# Turning a rounded numerical certificate into a proof: 5 electrons in 4 orbitals of the cyanomethyl radical

The cyanomethyl radical (C₂H₂N, SMILES [CH2]C#N, with its heavy atoms numbered from the left). Bond lengths in Å: C1–H5 1.08. We keep 5 electrons in 4 localized ROHF/6-31G orbitals of the doublet, and freeze the other 16. Filled in the mean field: 1 = sp(N), 2 = σ(C1–H5). Half filled: 3 = p(C1) − p(N). Empty: 4 = σ*(C1–H5). Only the repulsion integrals that round to at least 20 millihartree in size are kept, and the mean field of the others is included in h.

H = Σ h_pq E_pq + ½ Σ (pq|rs) (E_pq E_rs − δ_qr E_ps), where E_pq = a†_p↑ a_q↑ + a†_p↓ a_q↓. It is defined by these rounded integrals, in units of 10 millihartree, with h_pq = h_qp and (pq|rs) = (qp|rs) = (rs|pq). Any others are zero.
h11 = −196, h22 = −218, h33 = −174, h44 = −126, h24 = −11
(11|11) = 77, (11|22) = 16, (11|33) = 24, (11|44) = 16, (22|22) = 69, (22|33) = 44, (22|44) = 64, (33|33) = 48, (33|44) = 43, (44|44) = 65
(23|23) = 4, (24|24) = 16, (34|34) = 2
(11|24) = 2, (33|24) = 9, (44|24) = −2
(23|34) = 2

Proved bounds are rounded outwards, and the gaps between them come from the printed numbers. Means, estimates and other approximate numbers below are rounded one at a time, so a list of them can miss its exact total in the last digit, and one that shows as zero may just be small.

Let E be the lowest energy of 5 electrons with total spin 1/2. A numerical solver can find a sum of squares that nearly equals H − L, but its output is inexact, so it proves nothing as it stands. The aim is to repair it while giving up as little of L as possible. We keep very few digits here, so that the cost of each step shows.

## A trial state

H is small enough to diagonalize numerically, so we use the ground state and its energy to choose a short trial state, allowing up to nine configurations and 30 determinants in all. For an upper bound, mix these configurations, where |22↑0⟩ means a†_1↑ a†_1↓ a†_2↑ a†_2↓ a†_3↑ acting on the vacuum, and so on:
φ1 = |22↑0⟩
φ2 = |20↑2⟩
φ3 = |2↑↑↓⟩ − |2↑↓↑⟩
The determinant |22↑0⟩ has the energy −2·196 − 2·218 − 174 + 77 + 69 + 4·16 + 2·24 + 2·44 − 4 = −660. By the Slater–Condon rules, the lower triangle of ⟨φi|H + 660|φj⟩ is
φ1: 0
φ2: 16, 180
φ3: −4, 4, 164
Take ψ = 100 φ1 − 9 φ2 + 3 φ3. Then ⟨ψ|H + 660|ψ⟩ = −15360 and ⟨ψ|ψ⟩ = 10099, so E ≤ −660 − 15360/10099 ≤ −661.52.

## The solver's answer

Let e_pqrs = E_pq E_rs − δ_qr E_ps, n_p = E_pp and T_pq = E_pq + E_qp, with numbers in place of subscripts, as in e1123, let N count the electrons, and let S² be the square of their total spin. P_pp = a_p↓ a_p↑ and P_pq = a_q↓ a_p↑ + a_p↓ a_q↑ remove singlet pairs. R_pq = (√2 a_q↑ a_p↑, a_q↓ a_p↑ + a_q↑ a_p↓, √2 a_q↓ a_p↓) removes a triplet pair. S_pq = ½ a_p† σ a_q, with σ the Pauli matrices, is a spin vector. Products of vectors are summed over their components. We give the solver a small penalty, refined over three runs, that favours using fewer operators. Here we let the solver use only one-electron operators and the adjoints of the P and R. The solver says that H − L ≈ Σ G_XY X†Y + Z, with L = −661.63, where
Z = (N − 5)(−65.4 + 3 n1 + 35.9 n2 − 6.4 n3 + 35.1 n4 + 6.1 T24) − 1.1(S² − 0.75)
vanishes on the states in question. G should be positive semidefinite, which would make the first part a sum of squares. It has these blocks, shown by their lower triangles.

Block 1:
P11†: 35.9

Block 2:
P22†: 0.3
P33†: 3.9, 48.2
P44†: 0.2, 1.8, 0.1
P24†: −0.5, 0.8, −0.6, 26.1

Block 3:
P13†: 22.5

Block 4:
R12†: 0.7
R14†: −0.9, 1.1

Block 5:
R13†: 23.6

Block 6:
n1: 16.7
n2: −12, 8.5
E24: −2.6, 1.7, 4.6
n3: −9.7, 6.9, 1.9, 5.6
E42: −0.2, 0.2, 0.4, 0.2, 0
n4: −11.8, 8.5, 1.5, 6.8, 0.1, 8.4

Block 7:
E23: 2.4
E32: 0.1, 0
E34: 1.2, 0, 0.6
E43: 0.2, 0, 0.1, 0

Block 8:
S11: 0
S22: 0.4, 14.5
S24: 1.9, 11.2, 112.6
S33: −0.1, −0.5, −3.9, 0.1
S42: −0.2, −1.3, −10, 0.4, 0.9
S44: 0, −12.5, 13, −0.4, −0.8, 15.7

## What is wrong with it

First, the identity isn't exact. To find the error ε = H − L − Z − Σ G X†Y, put everything in normal order, using
P_pr†P_qs = e_pqrs + e_psrq, halved for each P with two equal indices
R_pr†R_qs = e_pqrs − e_psrq
E_qp†E_rs = e_pqrs + δ_qr E_ps
S_qp†S_rs = ¾ δ_qr E_ps − ¼ e_pqrs − ½ e_psrq
The adjoints of P and R give the same two-electron terms, along with one-electron terms and constants from their commutators. An operator and its adjoint have the same mean in a real state, so we count them together. For example, here are a few coefficients in H, less those in Z and in each block that has them:
e1122: 16 − 39.45 − 0.7 + 24 + 0.2 = 0.05
e1124: 4 − 12.2 + 1.8 + 5.6 + 0.85 = 0.05
e1133: 24 + 2.85 − 22.5 − 23.6 + 19.4 − 0.05 = 0.1
e2244: 64 − 71.55 − 26.1 − 17 + 50.5 = −0.15
e2444: −4 − 12.2 + 1.2 − 3.2 + 18.3 = 0.1
Altogether,
ε = −0.295 + 0.125 E11 + 0.275 E22 + 0.05 E33 + 0.3 E44 + 0.025 e1111 + 0.05 e1122 + 0.05 e1124 + 0.1 e1133 − 0.15 e1144 − 0.1 e1241 − 0.1 e1331 − 0.15 e2224 − 0.1 e2233 − 0.15 e2244 − 0.1 e2323 + 0.1 e2334 − 0.15 e2433 + 0.075 e2442 + 0.1 e2444 − 0.05 e3333 − 0.05 e3344 − 0.1 e3443 − 0.1 e4444

Second, an optimal G has eigenvalues at zero, and rounding pushes some of them below it. The blocks' lowest eigenvalues, rounded down and checked exactly, are 35.9, −0.052, 22.5, −0.022, 23.6, −0.148, −0.047 and −0.103.

## The crudest repair

The mean of each E is at most 2 in size, and that of each e at most 4. Adding up the sizes of the coefficients gives ε ≥ −0.295 − 2·0.75 − 4·1.8 = −8.995. A block whose lowest eigenvalue is −η is at least −η Σ X†X, and each X†X is at most its largest eigenvalue:
block 2: Σ X†X ≤ 1 + 1 + 1 + 2 = 5
block 4: Σ X†X ≤ 6 + 6 = 12
block 6: Σ X†X ≤ 4 + 4 + 2 + 4 + 2 + 4 = 20
block 7: Σ X†X ≤ 2 + 2 + 2 + 2 = 8
block 8: Σ X†X ≤ 0.75 + 0.75 + 1.5 + 0.75 + 1.5 + 0.75 = 6
So E ≥ −661.63 − 8.995 − 5·0.052 − 12·0.022 − 20·0.148 − 8·0.047 − 6·0.103 = −675.103.

## Using the number of pairs

That allows every term of ε to be as bad as the limits of 2 and 4 permit, all at once, although its mean in ψ is only about 0.90. A better way is to treat ε like a Hamiltonian. For a fixed number of particles it is a constant plus a sum over pairs, with its one-particle part shared among each particle's partners. So it is at least that constant, plus the number of singlet pairs times the lowest singlet eigenvalue of that two-particle matrix, and the same for triplets. Here the electrons form 4 singlet and 6 triplet pairs, and the 3 holes 1.5 and 1.5. With the eigenvalues rounded down,
by electrons, ε ≥ −0.295 − 4·0.13 − 6·0.089 = −1.349
by holes, ε ≥ 0.005 − 1.5·0.225 − 1.5·0.132 = −0.5305

The same method applies to the sum of the terms −η Σ X†X, whose mean in ψ is about −2.01. By electrons, it is at least −0.524 − 4·0.41 − 6·0.15 = −3.064. By holes, it is at least −2.368 − 1.5·0.151 + 1.5·0.186 = −2.3155. So E ≥ −661.63 − 0.5305 − 2.3155 = −664.476.

## Letting the pair blocks absorb the errors

An error only matters in the directions where G is nearly zero. Elsewhere G can absorb it for nothing. The blocks of P and R are themselves a two-particle matrix for electrons, and those of their adjoints are one for holes. So add ε, and the terms −η Σ X†X of all the other blocks, to one of these before taking its lowest eigenvalues.
With blocks 1, 2, 3, 4 and 5, by holes, the sum is at least −2.363 + 1.5·0.055 + 1.5·0.241 = −1.919.
So E ≥ −661.63 − 1.919 = −663.549.

## Raising only the cheap diagonal entries

Adding η to every diagonal entry of a block costs η times the mean of Σ X†X. It may be cheaper to raise only the entries that its negative directions need, and among those to prefer an X†X with a small mean in ψ.
In block 6 the means are about 4.00, 3.96, 0.02, 1.00, 1.98 and 0.03. Adding 0.22 for n2, 0.24 for n3 and 0.18 for E42 makes it positive.
In block 7 the means are about 0.01, 0.99, 0.01 and 0.99. Adding 0.04 for E32, 0.14 for E34 and 0.03 for E43 makes it positive.
In block 8 the means are about 0.00, 0.00, 0.01, 0.75, 1.49 and 0.00. Adding 0.05 for S11, 0.13 for S33, 0.05 for S42 and 0.31 for S44 makes it positive.
With these in place of the terms in η, the sum by holes is at least −1.835 − 1.5·0.262 + 1.5·0.166 = −1.979. So E ≥ −661.63 − 1.979 = −663.609.

## Writing out the squares instead

Another way to make a block positive is to write it as explicit squares. Complete the square on its largest diagonal entry, round the coefficients, and repeat until only rounding errors are left. Squares are positive however they are rounded, and what is left of the block joins ε.
block 6: 16.7|n1 − 0.72 n2 − 0.16 E24 − 0.58 n3 − 0.01 E42 − 0.71 n4|² + 4.17|E24 − 0.05 n2 + 0.08 n3 + 0.09 E42 − 0.1 n4|²
block 7: 2.4|E23 + 0.04 E32 + 0.5 E34 + 0.08 E43|²
block 8: 113|S24 + 0.02 S11 + 0.1 S22 − 0.03 S33 − 0.09 S42 + 0.12 S44|² + 14.1|S44 − 0.02 S11 − 0.98 S22 + 0.03 S42|²
With no terms in η, the sum by holes is then at least −1.819412 + 1.5·0.077 − 1.5·0.212 = −2.021912. So E ≥ −661.63 − 2.021912 = −663.651912.

## What each repair costs

| repair | loss from L, in millihartree |
| --- | --- |
| adding up the sizes | 135 |
| counting pairs | 28.5 |
| absorbing the errors | 19.2 |
| raising only the cheap entries | 19.8 |
| writing out the squares | 20.2 |

## Result

So, rounding outwards, −663.55 ≤ E ≤ −661.52 is proved for this Hamiltonian. The window is 2.03 wide (about 20 millihartree). Diagonalizing in floating point gives E ≈ −661.53, which isn't part of the proof.

# The same method for 5 electrons in 4 orbitals of the cyanomethyl radical with its C1–H5 bond stretched to 1.40 Å

The cyanomethyl radical (C₂H₂N, SMILES [CH2]C#N, with its heavy atoms numbered from the left), with its C1–H5 bond stretched from 1.07 to 1.40 Å. We keep 5 electrons in 4 localized ROHF/6-31G orbitals of the doublet, and freeze the other 16. Filled in the mean field: 1 = sp(N), 2 = σ(C1–H5). Half filled: 3 = p(C1) − p(N). Empty: 4 = σ*(C1–H5). Only the repulsion integrals that round to at least 20 millihartree in size are kept, and the mean field of the others is included in h.

H = Σ h_pq E_pq + ½ Σ (pq|rs) (E_pq E_rs − δ_qr E_ps), where E_pq = a†_p↑ a_q↑ + a†_p↓ a_q↓. It is defined by these rounded integrals, in units of 10 millihartree, with h_pq = h_qp and (pq|rs) = (qp|rs) = (rs|pq). Any others are zero.
h11 = −195, h22 = −191, h33 = −168, h44 = −136, h24 = −13
(11|11) = 77, (11|22) = 16, (11|33) = 24, (11|44) = 16, (22|22) = 58, (22|33) = 41, (22|44) = 57, (33|33) = 48, (33|44) = 40, (44|44) = 60
(23|23) = 3, (24|24) = 16, (34|34) = 2
(11|24) = 2, (33|24) = 11
(23|34) = 2

Let E be the lowest energy of 5 electrons with total spin 1/2.

## A trial state

H is small enough to diagonalize numerically, so we use the ground state and its energy to choose a short trial state, allowing up to nine configurations and 30 determinants in all. For an upper bound, mix these configurations, where |22↑0⟩ means a†_1↑ a†_1↓ a†_2↑ a†_2↓ a†_3↑ acting on the vacuum, and so on:
φ1 = |22↑0⟩
φ2 = |20↑2⟩
φ3 = |2↑↑↓⟩ − |2↑↓↑⟩
The determinant |22↑0⟩ has the energy −2·195 − 2·191 − 168 + 77 + 58 + 4·16 + 2·24 + 2·41 − 3 = −614. By the Slater–Condon rules, the lower triangle of ⟨φi|H + 614|φj⟩ is
φ1: 0
φ2: 16, 111
φ3: −4, 2, 97
Take ψ = 50 φ1 − 7 φ2 + 2 φ3. Then ⟨ψ|H + 614|ψ⟩ = −6229 and ⟨ψ|ψ⟩ = 2557, so E ≤ −614 − 6229/2557 ≤ −616.43.

## The solver's answer

Here we let the solver use only one-electron operators and the adjoints of the P and R. The solver says that H − L ≈ Σ G_XY X†Y + Z, with L = −616.61, where
Z = (N − 5)(−73.7 + 9.7 n1 + 26.3 n2 + 0.6 n3 + 25.6 n4 + 6.4 T24) − 0.9(S² − 0.75)
vanishes on the states in question. G should be positive semidefinite, which would make the first part a sum of squares. It has these blocks, shown by their lower triangles.

Block 1:
P11†: 25.7

Block 2:
P22†: 0.4
P33†: 2.8, 32.1
P44†: 0.2, 1.8, 0.1
P24†: −1.5, 1.2, −0.8, 23.1

Block 3:
P13†: 16.2

Block 4:
R12†: 0.5
R14†: −0.6, 0.8

Block 5:
R13†: 17.2

Block 6:
n1: 15.3
n2: −10.3, 7
E24: −3, 1.5, 6.6
n3: −10.1, 6.7, 3.3, 6.9
E42: −0.4, 0.2, 1, 0.5, 0.1
n4: −10.2, 7, 1.2, 6.6, 0.2, 6.9

Block 7:
E23: 1.4
E32: 0.1, 0
E34: 0.8, 0, 0.5
E43: 0.2, 0, 0.1, 0

Block 8:
S11: 0
S22: 0.4, 6.9
S24: 1.4, 10.3, 65.3
S33: −0.1, −0.7, −4.1, 0.3
S42: −0.2, −1.6, −9.3, 0.6, 1.3
S44: 0.1, −2, 10.7, −0.6, −1.4, 4.3

## What is wrong with it

First, the identity isn't exact.
For example, here are a few coefficients in H, less those in Z and in each block that has them:
e1111: 38.5 − 10.375 − 12.85 − 15.3 = −0.025
e1122: 16 − 36.45 − 0.5 + 20.6 + 0.2 = −0.15
e1124: 4 − 12.8 + 1.2 + 6.8 + 0.6 = −0.2
e2224: −12.8 + 3 − 3.4 + 13.05 = −0.15
e2244: 57 − 52.35 − 23.1 − 14 + 32.3 = −0.15
Altogether,
ε = −0.465 + 0.275 E11 + 0.325 E22 + 0.25 E24 + 0.15 E33 + 0.175 E44 − 0.025 e1111 − 0.15 e1122 − 0.2 e1124 − 0.1 e1144 − 0.15 e2224 − 0.1 e2233 − 0.15 e2244 + 0.1 e2334 − 0.15 e2424 − 0.15 e2433 − 0.05 e2442 − 0.05 e2444 − 0.15 e3344

Second, an optimal G has eigenvalues at zero, and rounding pushes some of them below it. The blocks' lowest eigenvalues, rounded down and checked exactly, are 25.7, −0.037, 16.2, 0.031, 17.2, −0.092, −0.051 and −0.05.

## The crudest repair

Adding up the sizes of the coefficients gives ε ≥ −0.465 − 2·1.175 − 4·1.525 = −8.915. A block whose lowest eigenvalue is −η is at least −η Σ X†X, and each X†X is at most its largest eigenvalue:
block 2: Σ X†X ≤ 1 + 1 + 1 + 2 = 5
block 6: Σ X†X ≤ 4 + 4 + 2 + 4 + 2 + 4 = 20
block 7: Σ X†X ≤ 2 + 2 + 2 + 2 = 8
block 8: Σ X†X ≤ 0.75 + 0.75 + 1.5 + 0.75 + 1.5 + 0.75 = 6
So E ≥ −616.61 − 8.915 − 5·0.037 − 20·0.092 − 8·0.051 − 6·0.05 = −628.258.

## Using the number of pairs

That allows every term of ε to be as bad as the limits of 2 and 4 permit, all at once, although its mean in ψ is only about 0.08. A better way is to treat ε like a Hamiltonian. Here the electrons form 4 singlet and 6 triplet pairs, and the 3 holes 1.5 and 1.5. With the eigenvalues rounded down,
by electrons, ε ≥ −0.465 − 4·0.098 − 6·0.129 = −1.631
by holes, ε ≥ −1.165 + 1.5·0.048 + 1.5·0.154 = −0.862

The same method applies to the sum of the terms −η Σ X†X, whose mean in ψ is about −1.26. By electrons, it is at least −0.185 − 4·0.301 − 6·0.092 = −1.941. By holes, it is at least −1.472 − 1.5·0.125 + 1.5·0.148 = −1.4375. So E ≥ −616.61 − 0.862 − 1.4375 = −618.9095.

## Letting the pair blocks absorb the errors

The blocks of P and R are themselves a two-particle matrix for electrons, and those of their adjoints are one for holes. So add ε, and the terms −η Σ X†X of all the other blocks, to one of these before taking its lowest eigenvalues.
With blocks 1, 2, 3, 4 and 5, by holes, the sum is at least −2.637 + 1.5·0.132 + 1.5·0.435 = −1.7865.
So E ≥ −616.61 − 1.7865 = −618.3965.

## Raising only the cheap diagonal entries

In block 6 the means are about 4.00, 3.91, 0.04, 1.00, 1.96 and 0.08. Adding 0.11 for n3, 0.09 for E42 and 0.29 for n4 makes it positive.
In block 7 the means are about 0.02, 0.98, 0.03 and 0.98. Adding 0.19 for E23, 0.04 for E32, 0.04 for E34 and 0.04 for E43 makes it positive.
In block 8 the means are about 0.00, 0.00, 0.03, 0.75, 1.47 and 0.00. Adding 0.06 for S11, 0.05 for S42 and 0.12 for S44 makes it positive.
With these in place of the terms in η, the sum by holes is at least −2.765 + 1.5·0.044 + 1.5·0.398 = −2.102. So E ≥ −616.61 − 2.102 = −618.712.

## Writing out the squares instead

block 6: 15.3|n1 − 0.67 n2 − 0.2 E24 − 0.66 n3 − 0.03 E42 − 0.67 n4|² + 5.99|E24 − 0.09 n2 + 0.21 n3 + 0.15 E42 − 0.14 n4|²
block 7: 1.4|E23 + 0.07 E32 + 0.57 E34 + 0.14 E43|²
block 8: 65.3|S24 + 0.02 S11 + 0.16 S22 − 0.06 S33 − 0.14 S42 + 0.16 S44|² + 5.23|S22 + 0.04 S11 − 0.01 S33 − 0.03 S42 − 0.7 S44|²
With no terms in η, the sum by holes is then at least −0.374584 − 1.5·0.151 + 1.5·0.061 = −0.509584. So E ≥ −616.61 − 0.509584 = −617.119584.

## What each repair costs

| repair | loss from L, in millihartree |
| --- | --- |
| adding up the sizes | 116 |
| counting pairs | 23.0 |
| absorbing the errors | 17.9 |
| raising only the cheap entries | 21.0 |
| writing out the squares | 5.10 |

## Result

So, rounding outwards, −617.12 ≤ E ≤ −616.43 is proved for this Hamiltonian. The window is 0.69 wide (about 6.9 millihartree). Diagonalizing in floating point gives E ≈ −616.45, which isn't part of the proof.

# The same method for 5 electrons in 4 orbitals of the cyanomethyl radical with its C1–H5 bond stretched to 2.35 Å

The cyanomethyl radical (C₂H₂N, SMILES [CH2]C#N, with its heavy atoms numbered from the left), with its C1–H5 bond stretched from 1.07 to 2.35 Å. We keep 5 electrons in 4 localized ROHF/6-31G orbitals of the doublet, and freeze the other 16. Filled in the mean field: 1 = sp(N), 2 = σ(C1–H5). Half filled: 3 = p(C1) − p(N). Empty: 4 = σ*(C1–H5). Only the repulsion integrals that round to at least 20 millihartree in size are kept, and the mean field of the others is included in h.

H = Σ h_pq E_pq + ½ Σ (pq|rs) (E_pq E_rs − δ_qr E_ps), where E_pq = a†_p↑ a_q↑ + a†_p↓ a_q↓. It is defined by these rounded integrals, in units of 10 millihartree, with h_pq = h_qp and (pq|rs) = (qp|rs) = (rs|pq). Any others are zero.
h11 = −195, h22 = −147, h33 = −156, h44 = −133, h24 = −18
(11|11) = 77, (11|22) = 15, (11|33) = 24, (11|44) = 16, (22|22) = 42, (22|33) = 34, (22|44) = 44, (33|33) = 49, (33|44) = 35, (44|44) = 48
(23|23) = 2, (24|24) = 17, (34|34) = 2
(11|24) = 3, (33|24) = 13
(23|34) = 2

Let E be the lowest energy of 5 electrons with total spin 1/2.

## A trial state

H is small enough to diagonalize numerically, so we use the ground state and its energy to choose a short trial state, allowing up to nine configurations and 30 determinants in all. For an upper bound, mix these configurations, where |22↑0⟩ means a†_1↑ a†_1↓ a†_2↑ a†_2↓ a†_3↑ acting on the vacuum, and so on:
φ1 = |22↑0⟩
φ2 = |20↑2⟩
φ3 = |2↑↑↓⟩ − 2|2↑↓↑⟩ + |2↓↑↑⟩
The determinant |22↑0⟩ has the energy −2·195 − 2·147 − 156 + 77 + 42 + 4·15 + 2·24 + 2·34 − 2 = −547. By the Slater–Condon rules, the lower triangle of ⟨φi|H + 547|φj⟩ is
φ1: 0
φ2: 17, 40
φ3: −6, 6, 36
Take ψ = 50 φ1 − 19 φ2 + 5 φ3. Then ⟨ψ|H + 547|ψ⟩ = −21100 and ⟨ψ|ψ⟩ = 3011, so E ≤ −547 − 21100/3011 ≤ −554.00.

## The solver's answer

Here we let the solver use only one-electron operators and the adjoints of the P and R. The solver says that H − L ≈ Σ G_XY X†Y + Z, with L = −554.45, where
Z = (N − 5)(−107.9 + 26.6 n1 + 11.8 n2 + 14.3 n3 + 13.3 n4 + 3.7 T24) − 0.2(S² − 0.75)
vanishes on the states in question. G should be positive semidefinite, which would make the first part a sum of squares. It has these blocks, shown by their lower triangles.

Block 1:
P22†: 0.3
P33†: 0.8, 2
P44†: 0.2, 0.4, 0.1
P24†: −0.3, 0.1, 0, 5.1

Block 2:
R12†: 0.1
R14†: 0.1, 0.1

Block 3:
R13†: 0.1

Block 4:
n1: 16.1
n2: −11.8, 9.8
E24: −0.6, −2.6, 12.9
n3: −8.5, 3.9, 6.4, 9.3
E42: −0.3, −1, 5.1, 2.6, 2
n4: −12, 10.1, −2.9, 3.7, −1.2, 10.5

Block 5:
E23: 1.6
E32: 0.6, 0.2
E34: 1.6, 0.6, 1.5
E43: 0.8, 0.3, 0.8, 0.4

Block 6:
S11: 5.7
S22: 0.1, 1.2
S24: −0.4, −0.3, 12
S33: 0.1, 0.1, −1.9, 0.3
S42: 0.2, 0.1, −4.4, 0.7, 1.6
S44: 0.1, −0.2, −0.9, 0.1, 0.3, 0.1

## What is wrong with it

First, the identity isn't exact.
For example, here are a few coefficients in H, less those in Z and in each block that has them:
e1122: 15 − 38.5 − 0.1 + 23.6 + 0.05 = 0.05
e1124: 6 − 7.4 − 0.2 + 1.8 − 0.1 = 0.1
e1144: 16 − 40 − 0.1 + 24 + 0.05 = −0.05
e2244: 44 − 25.2 − 5.1 − 20.2 + 6.7 = 0.2
e4444: 24 − 13.45 − 0.05 − 10.5 + 0.075 = 0.075
Altogether,
ε = 0.4 − 0.025 E11 − 0.15 E22 + 0.025 E33 − 0.225 E44 − 0.075 e1111 + 0.05 e1122 + 0.1 e1124 − 0.05 e1133 − 0.05 e1144 + 0.1 e2224 + 0.05 e2233 + 0.2 e2244 + 0.1 e2332 − 0.1 e2444 − 0.025 e3333 − 0.05 e3344 + 0.075 e4444

Second, an optimal G has eigenvalues at zero, and rounding pushes some of them below it. The blocks' lowest eigenvalues, rounded down and checked exactly, are −0.057, 0, 0.1, −0.049, −0.061 and −0.05.

## The crudest repair

Adding up the sizes of the coefficients gives ε ≥ 0.4 − 2·0.425 − 4·1.025 = −4.55. A block whose lowest eigenvalue is −η is at least −η Σ X†X, and each X†X is at most its largest eigenvalue:
block 1: Σ X†X ≤ 1 + 1 + 1 + 2 = 5
block 4: Σ X†X ≤ 4 + 4 + 2 + 4 + 2 + 4 = 20
block 5: Σ X†X ≤ 2 + 2 + 2 + 2 = 8
block 6: Σ X†X ≤ 0.75 + 0.75 + 1.5 + 0.75 + 1.5 + 0.75 = 6
So E ≥ −554.45 − 4.55 − 5·0.057 − 20·0.049 − 8·0.061 − 6·0.05 = −561.053.

## Using the number of pairs

That allows every term of ε to be as bad as the limits of 2 and 4 permit, all at once, although its mean in ψ is only about −0.04. A better way is to treat ε like a Hamiltonian. Here the electrons form 4 singlet and 6 triplet pairs, and the 3 holes 1.5 and 1.5. With the eigenvalues rounded down,
by electrons, ε ≥ 0.4 − 4·0.163 − 6·0.131 = −1.038
by holes, ε ≥ −1.5·0.35 − 1.5·0.132 = −0.723

The same method applies to the sum of the terms −η Σ X†X, whose mean in ψ is about −0.83. By electrons, it is at least −0.285 − 4·0.197 − 6·0.06 = −1.433. By holes, it is at least −0.784 − 1.5·0.175 + 1.5·0.035 = −0.994. So E ≥ −554.45 − 0.723 − 0.994 = −556.167.

## Letting the pair blocks absorb the errors

The blocks of P and R are themselves a two-particle matrix for electrons, and those of their adjoints are one for holes. So add ε, and the terms −η Σ X†X of all the other blocks, to one of these before taking its lowest eigenvalues.
With blocks 1, 2 and 3, by holes, the sum is at least −0.784 − 1.5·0.396 − 1.5·0.035 = −1.4305.
So E ≥ −554.45 − 1.4305 = −555.8805.

## Raising only the cheap diagonal entries

In block 4 the means are about 4.00, 3.37, 0.24, 1.00, 1.66 and 0.53. Adding 0.07 for E42 and 0.06 for n4 makes it positive.
In block 5 the means are about 0.19, 0.91, 0.19 and 0.91. Adding 0.03 for E32 and 0.11 for E34 makes it positive.
In block 6 the means are about 0.00, 0.04, 0.20, 0.75, 1.27 and 0.04. Adding 0.06 for S24, 0.01 for S33, 0.02 for S42 and 0.16 for S44 makes it positive.
With these in place of the terms in η, the sum by holes is at least −0.24 − 1.5·0.387 − 1.5·0.191 = −1.107. So E ≥ −554.45 − 1.107 = −555.557.

## Writing out the squares instead

block 4: 16.1|n1 − 0.73 n2 − 0.04 E24 − 0.53 n3 − 0.02 E42 − 0.75 n4|² + 12.9|E24 − 0.24 n2 + 0.47 n3 + 0.4 E42 − 0.26 n4|² + 1.93|n3 − 0.45 n2 − 0.58 n4|²
block 5: 1.6|E23 + E34 + 0.38 E32 + 0.5 E43|²
block 6: 12|S24 − 0.03 S11 − 0.03 S22 − 0.16 S33 − 0.37 S42 − 0.08 S44|² + 5.69|S11 + 0.02 S22 + 0.01 S33 + 0.01 S42 + 0.01 S44|² + 1.19|S22 + 0.03 S33 − 0.03 S42 − 0.19 S44|²
With no terms in η, the sum by holes is then at least 0.252172 − 1.5·0.307 − 1.5·0.217 = −0.533828. So E ≥ −554.45 − 0.533828 = −554.983828.

## What each repair costs

| repair | loss from L, in millihartree |
| --- | --- |
| adding up the sizes | 66.0 |
| counting pairs | 17.2 |
| absorbing the errors | 14.3 |
| raising only the cheap entries | 11.1 |
| writing out the squares | 5.34 |

## Result

So, rounding outwards, −554.99 ≤ E ≤ −554.00 is proved for this Hamiltonian. The window is 0.99 wide (about 9.9 millihartree). Diagonalizing in floating point gives E ≈ −554.01, which isn't part of the proof.